Ground-state bootstrap of two coupled Kerr oscillators with one- and two-photon driving

Bosonic modes a and b have, with no cut-off on the number of quanta,
  H = a†²a² − (a†² + a²) + 2b†²b² − b†b + 0.5(b† + b) − 2(a†b + b†a) + (a†b† + ab).
Bound its lowest eigenvalue E₀ on both sides.

Bounds, including derived ones, are rounded outwards (lower ones down, upper ones up). Widths and growth factors come from the printed numbers.

Means are taken in a ground state, averaged over complex conjugation, so they are real. The equations of motion are
  [a, H] = 2a†a² − 2a† + b† − 2b
  [b, H] = 4b†b² + a† − 2a − b + 0.5
Stationarity, ⟨[O, H]⟩ = 0, gives
  O = a: 2⟨a†a²⟩ − 2⟨a⟩ − ⟨b⟩ = 0
  O = b: 4⟨b†b²⟩ − ⟨a⟩ − ⟨b⟩ + 0.5 = 0
  O = a²: 4⟨a†a³⟩ + 2⟨a²⟩ − 4⟨a†a⟩ − 4⟨ab⟩ + 2⟨b†a⟩ − 2 = 0
  O = a†b: −2⟨a†b†a²⟩ + 4⟨b†²ab⟩ + ⟨a²⟩ − 2⟨a†a⟩ + 2⟨ab⟩ − ⟨b†a⟩ − ⟨b²⟩ + 2⟨b†b⟩ + 0.5⟨a⟩ = 0
  O = ab: 2⟨a†a²b⟩ + 4⟨b†ab²⟩ − 2⟨a²⟩ + ⟨a†a⟩ − ⟨ab⟩ − 2⟨b†a⟩ − 2⟨b²⟩ + ⟨b†b⟩ + 0.5⟨a⟩ + 1 = 0
No operator lowers the ground energy, so ⟨O†[H, O]⟩ ≥ 0:
  O = a: −2⟨a†²a²⟩ + 2⟨a²⟩ − ⟨ab⟩ + 2⟨b†a⟩ ≥ 0
  O = a†: 2⟨a†²a²⟩ − 2⟨a²⟩ + 4⟨a†a⟩ + ⟨ab⟩ − 2⟨b†a⟩ ≥ 0
  O = b: −4⟨b†²b²⟩ − ⟨ab⟩ + 2⟨b†a⟩ + ⟨b†b⟩ − 0.5⟨b⟩ ≥ 0
  O = b†: 4⟨b†²b²⟩ + ⟨ab⟩ − 2⟨b†a⟩ + 7⟨b†b⟩ + 0.5⟨b⟩ − 1 ≥ 0
  O = a†a: 4⟨a²⟩ − ⟨ab⟩ + 2⟨b†a⟩ ≥ 0
  O = a†b: 2⟨a†²b†a²b⟩ − 4⟨a†b†²ab²⟩ − ⟨a†a²b⟩ + 2⟨a†b†a²⟩ − 2⟨b†a²b⟩ + 5⟨a†b†ab⟩ + ⟨b†ab²⟩ − 2⟨b†²ab⟩ − 4⟨b†²b²⟩ − 0.5⟨a†ab⟩ − 2⟨ab⟩ + 2⟨b†a⟩ + ⟨b†b⟩ − 0.5⟨b⟩ ≥ 0

By themselves, squares O†O with O above degree 2 add nothing, since their leading terms can't cancel. They count in the rows that impose both ⟨O†O⟩ ≥ 0 and ⟨O†[H, O]⟩ ≥ 0. The table has the least and greatest ⟨H⟩ that the constraints allow, for all O up to a degree, from exactly checked semidefinite duals. The width between them is relative to 1.49, the best upper bound's gain over the best coherent state, whose energy is about −3.382.

constraints | free moments | lower | upper | width | seconds
squares only | 37 | −5.02 | none | — | 0.03
both, degree 2 | 51 | −4.99 | −1.41 | 2.4 | 0.2
both, degree 3 | 120 | −4.893 | −4.07 | 0.55 | 2
both, degree 4 | 228 | −4.87499893 | −4.87468 | 2.1×10⁻⁴ | 23

A trial state with 30 oscillator states a mode gives E₀ ≤ −4.87499834. With constraints left out at degree 3, each bound's distance from the opposite end of the best interval, [−4.87499893, −4.87499834], grows by the factor in brackets:

restriction | lower | upper
O above degree 2 only annihilates | −4.952 (×4.3) | −1.76 (×3.9)
O above degree 2 has at most one creation operator | −4.909 (×1.9) | −1.99 (×3.6)
no O above degree 2 mixes modes | −4.936 (×3.4) | −2.51 (×2.9)
⟨O†[H, O]⟩ ≥ 0 only to degree 2, stationarity kept | −4.895 (×1.1) | −2.23 (×3.3)
⟨O†O⟩ only to degree 2 | −4.942 (×3.7) | −3.30 (×2.0)

With ⟨H⟩ at most the trial state's energy, the constraints bound other means, beside uncertified values.

mean of | certified at degree 3 | an optimum with squares only
a†a | [1.417, 1.514] | 1.48
b†b | [1.139, 1.190] | 1.17
a†²a² | [1.34, 1.56] | 1.47
a† + a | [−1.96, −1.61] | −1.62
a†² + a² | [1.40, 1.63] | 1.60
a†b + b†a | [2.24, 2.39] | 2.33
a†b† + ab | [0.28, 0.55] | 0.37
a†b†ab | [1.28, 1.45] | 1.44

The best coherent state, rounded to a = −1.2 and b = −0.9, gives E₀ ≤ −3.364. On the Fock states |0, 2⟩, |1, 1⟩, |1, 2⟩, |2, 0⟩, |2, 1⟩,
  H = [2, −2√2, 0, 0, 0; −2√2, −1, 0.5√2, −2√2, 0; 0, 0.5√2, 2, 0, −4; 0, −2√2, 0, 2, 0.5; 0, 0, −4, 0.5, 1],
and the vector (0.47, 1, −0.33, 0.5, −0.31) gives E₀ ≤ −3.98. The ratio ⟨a†²a²⟩/⟨a†a⟩² is in [0.58, 0.78], so the number distribution is narrower than Poisson's. The covariance of a†a and b†b is negative, in [−0.53, −0.16].